Branching on symmetry in a 2-RDM bound: 10 electrons in 8 orbitals of diazomethane with its C–H4 and C–H5 bonds stretched to 2.00 Å

Diazomethane (CH₂N₂, SMILES C=[N+]=[N-], with its heavy atoms numbered from the left), with its C–H4 and C–H5 bonds stretched from 1.07 to 2.00 Å. Bond lengths in Å: C–N2 1.25; N2–N3 1.13. We keep 10 electrons in 8 localized RHF/cc-pVDZ orbitals, and freeze the other 12. Filled in the mean field: 1 = sp(N3), 2 = σ(H4–C–H5), 3 = σ′(H4–C–H5), 4 = π(N2–N3), 5 = π(C–N2). Empty: 6 = π*(C–N2–N3), 7 = σ*(C–H4), 8 = σ*(C–H5).

H = Σ h_pq E_pq + ½ Σ (pq|rs)(E_pq E_rs − δ_qr E_ps), where E_pq = a_p†a_q + b_p†b_q, and a and b annihilate up and down electrons. Our bounds are for this finite model, defined by these rounded integrals, with h_pq = h_qp, (pq|rs) = (qp|rs) = (rs|pq) and all others zero. Repulsion integrals under 15 were replaced by their mean field. All energies are in millihartree.
h11 = −3686, h22 = −3154, h33 = −2621, h44 = −3573, h55 = −3426, h66 = −3195, h77 = −2647, h88 = −2647, h12 = −8, h27 = −308, h28 = −308, h37 = −370, h38 = 370, h45 = −103, h46 = −39, h56 = 83, h78 = 190
(11|11) = 769, (11|22) = 159, (11|33) = 163, (11|44) = 562, (11|55) = 245, (11|66) = 379, (11|77) = 160, (11|88) = 160, (22|22) = 486, (22|33) = 352, (22|44) = 207, (22|55) = 378, (22|66) = 332, (22|77) = 408, (22|88) = 408, (33|33) = 338, (33|44) = 193, (33|55) = 286, (33|66) = 258, (33|77) = 355, (33|88) = 355, (44|44) = 580, (44|55) = 329, (44|66) = 440, (44|77) = 203, (44|88) = 203, (55|55) = 512, (55|66) = 469, (55|77) = 342, (55|88) = 342, (66|66) = 503, (66|77) = 304, (66|88) = 304, (77|77) = 502, (77|88) = 304, (88|88) = 502
(14|14) = 72, (16|16) = 34, (23|23) = 85, (25|25) = 34, (26|26) = 30, (27|27) = 76, (28|28) = 76, (37|37) = 103, (38|38) = 103, (45|45) = 31, (46|46) = 112, (56|56) = 126, (78|78) = 32
(11|37) = 22, (11|38) = −22, (11|46) = 164, (11|56) = −72, (11|78) = −19, (22|27) = 78, (22|28) = 78, (22|37) = 56, (22|38) = −56, (22|45) = −36, (22|46) = −71, (22|56) = 94, (22|78) = −29, (33|45) = −15, (33|46) = −38, (33|56) = 41, (44|27) = 23, (44|28) = 23, (44|37) = 33, (44|38) = −33, (44|45) = 39, (44|46) = 102, (44|56) = −88, (44|78) = −29, (55|27) = 68, (55|28) = 68, (55|37) = 74, (55|38) = −74, (55|46) = −93, (55|78) = −59, (66|27) = 58, (66|28) = 58, (66|37) = 62, (66|38) = −62, (66|45) = 33, (66|46) = −35, (66|56) = −58, (66|78) = −50, (77|23) = 84, (77|27) = 33, (77|28) = 29, (77|37) = −37, (77|38) = −86, (77|45) = −22, (77|46) = −59, (77|56) = 61, (77|78) = −19, (88|23) = −84, (88|27) = 29, (88|28) = 33, (88|37) = 86, (88|38) = 37, (88|45) = −22, (88|46) = −59, (88|56) = 61, (88|78) = −19
(14|16) = 48, (23|37) = −48, (23|38) = −48, (25|26) = 31, (27|28) = 22, (27|37) = 60, (27|38) = −21, (27|46) = −19, (27|56) = 28, (27|78) = −25, (28|37) = 21, (28|38) = −60, (28|46) = −19, (28|56) = 28, (28|78) = −25, (37|46) = −16, (37|56) = 18, (37|78) = −36, (38|46) = 16, (38|56) = −18, (38|78) = 36, (45|56) = −59

We want a narrow window on the energy E of the lowest singlet. Does symmetry help more than further positivity conditions? The variational 2-RDM (two-electron reduced density matrix) lower bound, or bootstrap, is a semidefinite program. Its unknowns are the one- and two-body moments (expectation values), and it minimizes ⟨H⟩ under conditions that the true state meets. The moments that it finds, the minimizer, need not be those of any state. They can be taken real, and averaged over spin rotations and the changes of orbitals' signs that leave H unchanged. We start with the sum rules ⟨N⟩ = 10, ⟨E_pq N⟩ = 10⟨E_pq⟩ and ⟨S²⟩ = 0, and with ⟨O†O⟩ ≥ 0 for every O that removes two electrons (the P condition), adds two (Q) or moves one (G). Our plan from the start is to branch on a symmetry. In the first step we compare that with some cheap conditions, and then we set a target for the gap. At each later step we try further conditions, going on to larger ones, up to a limit, if none gains much. We shortlist them by their results, and from that list keep the cheapest that meets the target, or else the cheapest that gains at least half as much as the best.

For orbital 1, say, α1 = a1†a1, β1 = b1†b1, α1′ = 1 − α1, n1 = E11, m1 = 2 − n1, S1 is its spin, and z1, s1 and d1 project on zero, single and double occupation. A configuration lists the number of electrons in each orbital. The upper bound comes from a trial state, here the lowest singlet eigenvector, at −19310.530. Its main configurations, with their weights rounded down, are 22222000 80.9%, 22022020 3.4%, 22022002 3.4%, 21122020 2.1%, 21122002 2.1%, 22022011 1.9%. Numbers are computed in floating point unless they are called proved. Proved bounds are rounded outwards. Unproved energies and gains can be off by 1 in their last digit, as we round them so that they add up. Working uses the printed numbers, an expectation value given without working uses the unrounded moments, and a 0 may be a small number rounded.

Step 1. P, Q and G give −19326.503, which leaves a gap of 15.973. We show a few of the moments, rounded, in units of 10⁻³. We mostly pick ones that differ a lot from the trial state's, or that a test below depends on.
moment | meaning | trial state | minimizer
m4 | holes in π(N2–N3) | 25 | 81
m5 | holes in π(C–N2) | 42 | 117
m4n6 | holes in π(N2–N3) times electrons in π*(C–N2–N3) | 47 | 91
m5n6 | holes in π(C–N2) times electrons in π*(C–N2–N3) | 78 | 129
m5n7 | holes in π(C–N2) times electrons in σ*(C–H4) | 10 | 115
E54 | an electron from π(N2–N3) to π(C–N2) | 17 | 68
E87 | an electron from σ*(C–H4) to σ*(C–H5) | 83 | 125
Against the trial state, the minimizer changes the terms of H that move no electrons by +47.26. Among the others, it saves most on moving an electron from π(N2–N3) to π(C–N2) (−17.37), then an electron from σ*(C–H4) to σ*(C–H5) (−7.08), then an electron from π(C–N2) to π*(C–N2–N3) (−6.02).
With K = n6 + n7 + n8 electrons excited, ⟨K(K − 1)⟩/⟨K⟩ would be 1 for double excitations alone. It is 1.19 in the trial state and 1.84 in the minimizer, whose excitations come in larger bunches.

To find the numbered tests, we scan thousands of simple inequalities at the minimizer, and pick a few that it breaks, favouring short ones with a large estimated gain.

(1) X = α4′ + α5′ − α6 takes integer values, so X(X − 1) ≥ 0.
⟨½X(X − 1)⟩ = ⟨α6 + α4′α5′ − α4′α6 − α5′α6⟩ = 44 + 3 − 24 − 34 = −11, which is impossible. The trial state gives 0.6.

Erdahl's T1 condition is ⟨O†O + OO†⟩ ≥ 0 for any sum O of products of three annihilators. The three-body terms cancel. T2 is like T1, but for products of a creator followed by two annihilators. T2′ extends T2 by letting each of its two squares add its own single annihilators, on any of the same orbitals, to O. Braces limit O to some orbitals. Three sets in braces give the orbitals for each of O's three factors. Doublet or quartet limits O to that spin. We can ask that a few orbitals have a positive reduced density matrix, with only the electron numbers and spins that the other orbitals can complete. Its higher moments are new unknowns, shared with any other condition on those orbitals.
A condition's cost is its number of Lagrange multipliers: one for an equation or inequality, and r(r + 1)/2 for each spin block with r rows, which makes 6304 for P, Q and G. Its least eigenvalue is that of its matrix at the current minimizer, in the moments' units, with a row for each distinct product of operators. Its gain is the rise in the bound when we add it and solve again. A density matrix has a row for each allowed state. Higher moments are chosen to make the least eigenvalue as large as possible, even where kept conditions share them.
To search for good orbitals for a type of condition, we estimate the gains of many choices, solve with up to three of the most promising, and list the best. Other candidates may just take the orbitals of a numbered test. In all we solve with 9 conditions, and list 5.
condition | cost | least eigenvalue | gain
(1) for every choice of orbitals | 56 | – | 3.174
T2′ on {7,8} | 81 | −9.5 | 0.309
density matrix of {4,5,6} | 105 | −1.4 | 4.775
quartet T1 on {2,4,5,6,7,8} | 210 | −11 | 3.239
T2 on {2,7,8}†{2,7}{7,8} | 276 | −16 | 1.333

Now consider symmetry. Every term of H changes the number of electrons in {4,5,6} by an even amount, so an eigenstate can be taken to have a definite parity there, which is that of the number of singly occupied orbitals.
{4,5,6} is even in the trial state, which requires four inequalities. The minimizer does worst on s4 − s5 + s6 ≥ 0, with ⟨s4 − s5 + s6⟩ = 48 − 70 + 6 = −16, which shows that it mixes in the other parity.

We can add the density matrix of such a set with both parities, or branch: solve once with only its even states and once with only its odd ones, and take the lower of the two bounds.
orbitals | both parities | even | odd | gain
{4,5,6} | −19321.728 | −19321.246 | −19254.162 | 5.257
As planned, we branch on {4,5,6}, which gains more than the best of the conditions above, though we put a low cap on their cost. The density matrix with both parities already gives 4.775 of that gain. Adding all of T1 instead would gain 10.190 at a cost of 15792. The odd branch is already above the trial state, so only the even one needs more work, and its gap is 10.716. We set a target of 1.5. From now on, a density matrix keeps only the states that can occur in that branch.

Step 2. The unit is now 10⁻⁴.
moment | meaning | trial state | minimizer
d8 | σ*(C–H5) doubly occupied | 678 | 765
m2n7 | holes in σ(H4–C–H5) times electrons in σ*(C–H4) | 913 | 1233
m3n6 | holes in σ′(H4–C–H5) times electrons in π*(C–N2–N3) | 193 | 872
n6n7 | electrons in π*(C–N2–N3) times electrons in σ*(C–H4) | 153 | 767
E62² | a pair from σ(H4–C–H5) to π*(C–N2–N3) | −323 | −1380
⟨K(K − 1)⟩/⟨K⟩ is 1.87, against 1.19 in the trial state.

The negative eigenvalues of the whole T1 matrix, over spin orbitals, add up to −5301 in those units, with most weight on products of the orbitals 257 (6%), 258 (6%), 278 (6%) and 267 (4%). Those of T2 add up to −29269, led by 3†57 (2%), 3†58 (2%), 7†57 (2%) and 8†58 (2%).

(2) This tests the amplitude for moving an electron from σ*(C–H4) to σ*(C–H5) with the T2 operators u = b8†a7a8, v = b2†a2a8 and w = b2†a2a7, writing (u,v) for ⟨u†v + vu†⟩.
(u,u) = ⟨α7α8β8′ + α7′α8′β8⟩ = ⟨β8 + α7α8 − α7β8 − α8β8⟩ = 892 + 133 − 222 − 765 = 38
(v,v) = ⟨α2β2′α8 + α2′β2α8′⟩ = ⟨α2′ − α2′β2′ − α2′α8 + β2′α8⟩ = 484 − 288 − 321 + 296 = 171
(w,w) = ⟨α2β2′α7 + α2′β2α7′⟩ = ⟨α2′ − α2′β2′ − α2′α7 + β2′α7⟩ = 484 − 288 − 321 + 296 = 171
(u,v) = ⟨−a2†b8†b2a7⟩ = −128
(u,w) = ⟨a2†b8†b2a8⟩ = 25
(v,w) = ⟨−a8†a7α2′ + a8†a7β2′⟩ = −67 + (−61) = −128
For O = 3u + 2v + w, (O,O) = 9(38) + 4(171) + 171 + 12(−128) + 6(25) + 4(−128) = −701, which is impossible. The trial state gives 311.

(3) X = α7 + α8 − α2′ takes integer values, so X(X − 1) ≥ 0.
⟨½X(X − 1)⟩ = ⟨α2′ − α2′α7 − α2′α8 + α7α8⟩ = 484 − 321 − 321 + 133 = −25, which is impossible. The trial state gives 2.8.

We solve with 13 conditions, and list 9.
condition | cost | least eigenvalue | gain
(2) with any coefficients | 6 | −52 | 0.390
quartet T1 on {2,3,5,7,8} | 55 | −51 | 0.426
(3) for every choice of orbitals | 56 | – | 0.124
T2′ on {7,8} | 81 | −18 | 0.028
density matrix of {2,7,8} | 105 | −9.3 | 1.132
quartet T1 on {2,4,5,6,7,8} | 210 | −27 | 0.104
T1 on {2,3,7,8} | 220 | −113 | 2.456
(2) for every choice of orbitals | 336 | – | 0.452
T2 on {7,8}†{7,8}{2,3,5} | 378 | −131 | 1.052
We keep T1 on {2,3,7,8}, and the gap falls to 8.260.

Step 3.
moment | meaning | trial state | minimizer
z5 | π(C–N2) empty | 172 | 228
m2m5 | holes in σ(H4–C–H5) times holes in π(C–N2) | 69 | 478
m3m5 | holes in σ′(H4–C–H5) times holes in π(C–N2) | 130 | 734
m3n6 | holes in σ′(H4–C–H5) times electrons in π*(C–N2–N3) | 193 | 818
E62² | a pair from σ(H4–C–H5) to π*(C–N2–N3) | −323 | −1229
⟨K(K − 1)⟩/⟨K⟩ is 1.77, against 1.19 in the trial state.

The negative eigenvalues of T1 add up to −3752, led by 578 (9%), 257 (6%), 258 (6%) and 267 (4%). Those of T2 add up to −24161, led by 3†57 (3%), 3†58 (3%), 5†23 (2%) and 2†57 (2%).

(4) This tests the amplitude for moving an electron from π(N2–N3) to π(C–N2) with the T2 operators u = b5†b2a5, v = a2†a5a6, w = b5†b2a4 and x = b5†a2b6.
(u,u) = ⟨β2α5β5′ + β2′α5′β5⟩ = ⟨β5′ + β2′α5′ − β2′β5′ − α5′β5′⟩ = 286 + 107 − 132 − 228 = 33
(v,v) = ⟨α2′α5α6 + α2α5′α6′⟩ = ⟨α5′ − α2′α5′ + α2′α6 − α5′α6⟩ = 286 − 132 + 154 − 265 = 43
(w,w) = ⟨β2α4β5′ + β2′α4′β5⟩ = ⟨β5′ + β2′α4′ − β2′β5′ − α4′β5′⟩ = 286 + 62 − 132 − 28 = 188
(x,x) = ⟨α2β5′β6 + α2′β5β6′⟩ = ⟨α2′ − α2′β5′ − α2′β6 + β5′β6⟩ = 486 − 107 − 166 + 265 = 478
(u,v) = ⟨−a6†b5†b2a2⟩ = 44
(u,w) = ⟨−a5†a4β2′ + a5†a4β5′⟩ = −(−14) + 57 = 71
(u,x) = ⟨−a2†b6†b2a5⟩ = 81
(v,w) = 0
(v,x) = 0
(w,x) = ⟨−a2†b6†b2a4⟩ = −40
For O = 5u − 3v − 2w − x, (O,O) = 25(33) + 9(43) + 4(188) + 478 − 30(44) − 20(71) − 10(81) + 12(0) + 6(0) + 4(−40) = −1268, which is impossible. The trial state gives 1577.

We solve with 16 conditions, and list 9.
condition | cost | least eigenvalue | gain
(4) with any coefficients | 10 | −32 | 0.142
quartet T1 on {2,3,5,7,8} | 55 | −54 | 0.198
T2 on {2,7,8}†{5}{7,8} | 99 | −115 | 0.245
density matrix of {2,7,8} | 105 | −1.2 | 0.178
density matrix of {2,5,6} | 105 | −7.9 | 1.147
T1 on {2,4,5,6} | 220 | −46 | 0.338
density matrix of {2,4,5,6} | 259 | −6.3 | 3.181
T2′ on {2,7,8}†{5}{2,3,7,8} | 673 | −147 | 0.377
T1 on {2,3,5,7,8} | 875 | −170 | 0.624
We keep the density matrix of {2,4,5,6}, and the gap falls to 5.079.

Step 4.
moment | meaning | trial state | minimizer
m3m5 | holes in σ′(H4–C–H5) times holes in π(C–N2) | 130 | 719
m3n6 | holes in σ′(H4–C–H5) times electrons in π*(C–N2–N3) | 193 | 779
m5n7 | holes in π(C–N2) times electrons in σ*(C–H4) | 100 | 477
E72E65 | electrons from σ(H4–C–H5) to σ*(C–H4) and from π(C–N2) to π*(C–N2–N3) | −723 | −1054
E82E65 | electrons from σ(H4–C–H5) to σ*(C–H5) and from π(C–N2) to π*(C–N2–N3) | −723 | −1054
Against the trial state, the minimizer changes the terms of H that move no electrons by +11.47. Among the others, it saves most on moving two electrons from σ(H4–C–H5) and π(C–N2) to π*(C–N2–N3) and σ*(C–H4) (−1.85), then two electrons from σ(H4–C–H5) and π(C–N2) to π*(C–N2–N3) and σ*(C–H5) (−1.85), then an electron from π(N2–N3) to π(C–N2) (−1.79).
⟨K(K − 1)⟩/⟨K⟩ is 1.53, against 1.19 in the trial state.

The negative eigenvalues of T1 add up to −2111, led by 257 (10%), 258 (10%), 367 (10%) and 368 (10%). Those of T2 add up to −12509, led by 3†57 (4%), 3†58 (4%), 7†57 (3%) and 8†58 (3%).

We solve with 22 conditions, and list 12. From a long list like this one we also drop some at random, but never the best of all.
condition | cost | least eigenvalue | gain
T1 on {2,7}{5,6}{2,3,8} | 308 | −71 | 0.339
T2′ on {5,7,8} | 606 | −101 | 0.160
T1 on {2,3,5,7,8} | 875 | −98 | 0.394
T2 on {2,3,5,7,8}†{3,5}{7,8} | 1030 | −92 | 0.262
T1 on {2,5,8}{3,6,7,8}{2,5,6,7,8} | 1843 | −77 | 0.581
T1 on {2,3,5,6,7,8} | 2695 | −123 | 0.882
T2′ on {2,3,5,7,8}†{7,8}{3,5,7,8} | 2810 | −116 | 0.646
T2 on {2,3,5,7,8}†{3,7,8}{2,3,5,8} | 6085 | −176 | 1.048
T1 on {2,3,4,5,6,7,8} | 6958 | −128 | 1.232
T2 on {2,3,5,7,8}†{2,3,7,8}{3,5,6,7,8} | 14575 | −193 | 1.310
all of T1 | 15792 | −128 | 1.363
T2′ on {2,3,5,6,7,8} | 30201 | −328 | 2.279
We keep T1 on {2,3,4,5,6,7,8}, and the gap falls to 3.847.

Step 5.
moment | meaning | trial state | minimizer
m3m5 | holes in σ′(H4–C–H5) times holes in π(C–N2) | 130 | 399
m3n6 | holes in σ′(H4–C–H5) times electrons in π*(C–N2–N3) | 193 | 423
m5n7 | holes in π(C–N2) times electrons in σ*(C–H4) | 100 | 265
E54 | an electron from π(N2–N3) to π(C–N2) | 175 | 216
E72E65 | electrons from σ(H4–C–H5) to σ*(C–H4) and from π(C–N2) to π*(C–N2–N3) | −723 | −944

The negative eigenvalues of T1 add up to −21, led by 466 (45%), 566 (18%), 378 (11%) and 456 (3%). Those of T2 add up to −1765, led by 3†37 (3%), 3†38 (3%), 2†16 (3%) and 3†27 (3%).

We solve with 4 conditions, and list 3.
condition | cost | least eigenvalue | gain
density matrix of {2,3,7,8} | 902 | −0.36 | 0.475
quartet T1 | 1596 | −0.04 | 0.000
T2′ on {2,3,5,6,7,8} | 30201 | −85 | 1.093
We keep T2′ on {2,3,5,6,7,8}, and the gap falls to 2.754.

Step 6.
moment | meaning | trial state | minimizer
m4 | holes in π(N2–N3) | 252 | 299
n6 | electrons in π*(C–N2–N3) | 679 | 748
S4·S6 | spin correlation of π(N2–N3) and π*(C–N2–N3) | −21 | −36
E54 | an electron from π(N2–N3) to π(C–N2) | 175 | 216
E64 | an electron from π(N2–N3) to π*(C–N2–N3) | −66 | −76

The negative eigenvalues of T1 add up to −17, led by 378 (19%), 466 (18%), 177 (9%) and 188 (9%). Those of T2 add up to −565, led by 7†37 (3%), 8†38 (3%), 3†27 (2%) and 3†28 (2%).

We solve with 4 conditions, and list 3.
condition | cost | least eigenvalue | gain
density matrix of {1,2,5,6} | 868 | −0.05 | 0.035
all of T1 | 15792 | −3.1 | 0.050
T2 on {2,3,4,5,6,7,8}†{2,3,6,7,8}{2,3,5,6,7,8} | 35700 | −19 | 0.618
We keep T2 on {2,3,4,5,6,7,8}†{2,3,6,7,8}{2,3,5,6,7,8}, and the gap falls to 2.136.

We stop here, at our limit of six steps.

The bound falls short of the target. Without branching, the same additions and the density matrix of {4,5,6} with both parities would leave 2.353. For comparison, the even branch would leave 4.912 with all of T1 at a cost of 15792, or 0.655 with all of T2′ at a cost of 164856.

For the conditions that we kept, the Lagrange multipliers write H as a constant plus terms with nonnegative expectation values (a sum-of-squares certificate, too long to print). Rounding them and the trial state, checking in exact arithmetic and rounding the result outwards proves that the odd branch is at least −19254.163, and that −19312.667 ≤ E ≤ −19310.530.
Evaluating the certificate in the trial state shows where the remaining gap is, rounded so as to add up: 0.012 in P, 0.208 in Q, 0.637 in G, 0.215 in the density matrix of {2,4,5,6}, 0.026 in T1 on {2,3,4,5,6,7,8}, 0.512 in T2′ on {2,3,5,6,7,8} and 0.526 in T2 on {2,3,4,5,6,7,8}†{2,3,6,7,8}{2,3,5,6,7,8}. The other conditions have under 0.001 each.